Grand potential of free fermions on a three-dimensional net with coordination 6 and 7 at T = 1

The infinite net has sites A, B and C in each cell (r₁,r₂,r₃). The bonds are A–A(0,0,1), A–B, A–B(0,1,0), A–B(−1,1,0), A–C(0,0,−1), A–C(−1,0,−1), B–C, B–C(−1,0,0), B–C(0,−1,0), C–C(0,0,1) and their translates, where a bare letter means cell 0. Spinless fermions hop with the one-particle matrix h, whose elements are −1 on every bond, at zero chemical potential. With Boltzmann's constant 1, bound W = −T ln 2 − Ω, where Ω is the grand potential per site.

Bounds are rounded outwards (lower ones down, upper ones up), and the gaps between them come from the printed numbers.

Over h's eigenvalues ε, Ω = ⟨ε⟩/2 − T⟨ln 2cosh(ε/2T)⟩. So W is the mean of g(x) = ln cosh((1/2)√x) over the spectrum of x = h². As a sum of T ln(1 + x/ν²) over Matsubara frequencies ν, g has derivatives of alternating sign. The largest absolute row sum of h is 7, so x ≤ 49.

Summing the squares in a row of hᵏ gives the diagonal of h²ᵏ.
At A and C, h²: 7×1² = 7; h⁴: 7² + 2×4² + 3² + 7×2² + 14×1² = 132; h⁶: 2×21² + 2×19² + 18² + 2×17² + 8² + 8×7² + 6² + 5×5² + 4×4² + 12×3² + 11×2² + 9×1² = 3348.
At B, h²: 6×1² = 6; h⁴: 6² + 2×3² + 10×2² + 10×1² = 104; h⁶: 2×18² + 4×17² + 2×10² + 4×7² + 6×5² + 6×4² + 12×3² + 12×2² + 10×1² = 2612.

For k = 0, 1, …, the moments mₖ = ⟨xᵏ⟩ begin 1, 20/3, 368/3, 9308/3, 274856/3, 8885000/3, 304549364/3, 10873208128/3. The means of (49 − x)xᵏ begin 127/3, 204, 2908, 60412, 1527648, 43605212.

A Gauss, Radau or Lobatto rule replaces the spectrum by a few weighted nodes with the same moments up to order K, fixing none, one or both ends of x's range as nodes. The others are the roots of a polynomial that is orthogonal under the weight which vanishes at those ends. The rule integrates a Hermite interpolant of g, whose remainder has one sign, so rules with a node at 0 give lower bounds and the others upper bounds.
K = 1: Lobatto gives (127/147) g(0) + (20/147) g(49), so W ≥ 0.382.
   Gauss gives g(20/3), so W ≤ 0.671.
K = 2: Radau gives (44/69) g(0) + (25/69) g(92/5), so W ≥ 0.530.
   Radau gives 0.9582 g(612/127) + 0.04182 g(49) ≈ 0.4887 + 0.1174, so W ≤ 0.607.
K = 3: Lobatto gives 0.5719 g(0) + 0.41188 g(727/51) + (151/9303) g(49) ≈ 0 + 0.50138 + 0.04557, so W ≥ 0.546.
   Gauss, from the roots of 176x² − 5141x + 12684, gives 0.8340 g(2.721) + 0.1660 g(26.49) ≈ 0.2563 + 0.3131, so W ≤ 0.570.
K = 4: Radau, from the roots of 151x² − 6166x + 43179, gives 0.4770 g(0) + 0.43685 g(8.9757) + 0.08618 g(31.86) ≈ 0 + 0.37290 + 0.18379, so W ≥ 0.5566.
   Radau, from the roots of 8731x² − 210451x + 414384, gives 0.782478 g(2.16316) + 0.2100773 g(21.94073) + 0.0074448 g(49) ≈ 0.194874 + 0.348329 + 0.020903, so W ≤ 0.5642.
K = 5: Lobatto, from the roots of 2716x² − 95479x + 556735, gives 0.4395 g(0) + 0.44025 g(7.3805) + 0.11665 g(27.774) + 0.003626 g(49) ≈ 0 + 0.3210 + 0.2271 + 0.0102, so W ≥ 0.5583.
   Gauss, from the roots of 432495x³ − 22398998x² + 262080578x − 341481252, gives 0.69446 g(1.4864) + 0.254568 g(15.0814) + 0.05097 g(35.22) ≈ 0.12175 + 0.32304 + 0.11605, so W ≤ 0.5609.

Gaps are relative to the last row's midpoint, W ≈ 0.560, and some odd K are skipped.
K | W ≥ | W ≤ | gap/W
6 | 0.55939 | 0.56027 | 0.16%
7 | 0.55959 | 0.55991 | 0.057%
8 | 0.55972 | 0.55984 | 0.021%
10 | 0.559768 | 0.559784 | 0.0029%
12 | 0.5597746 | 0.5597768 | 0.00039%
14 | 0.55977542 | 0.55977573 | 5.5×10⁻⁵%
These rules and 14 exact moments took 0.3 s. The high-temperature series begins 5/6 − 23/36 + 2327/2160 − 584069/241920 ≈ −1.143, with growing terms from the second on. Over a range of T, K = 8 gives:
T | W ≥ | W ≤
4 | 0.199275 | 0.199276
2 | 0.358874 | 0.358875
1 | 0.55972 | 0.55984
1/2 | 0.7372 | 0.7419
1/4 | 0.850 | 0.877

The derivatives of ½√x tanh(√x/2T) and of √x alternate too. At K = 14, the first gives the energy −0.8488770 ≤ ⟨H − μN⟩ ≤ −0.8488728 per site, hence for the entropy s = (⟨H − μN⟩ − Ω)/T, 0.4040456 ≤ s ≤ 0.4040502. The second gives −1.031 ≤ Ω ≤ −0.999 at T = 0.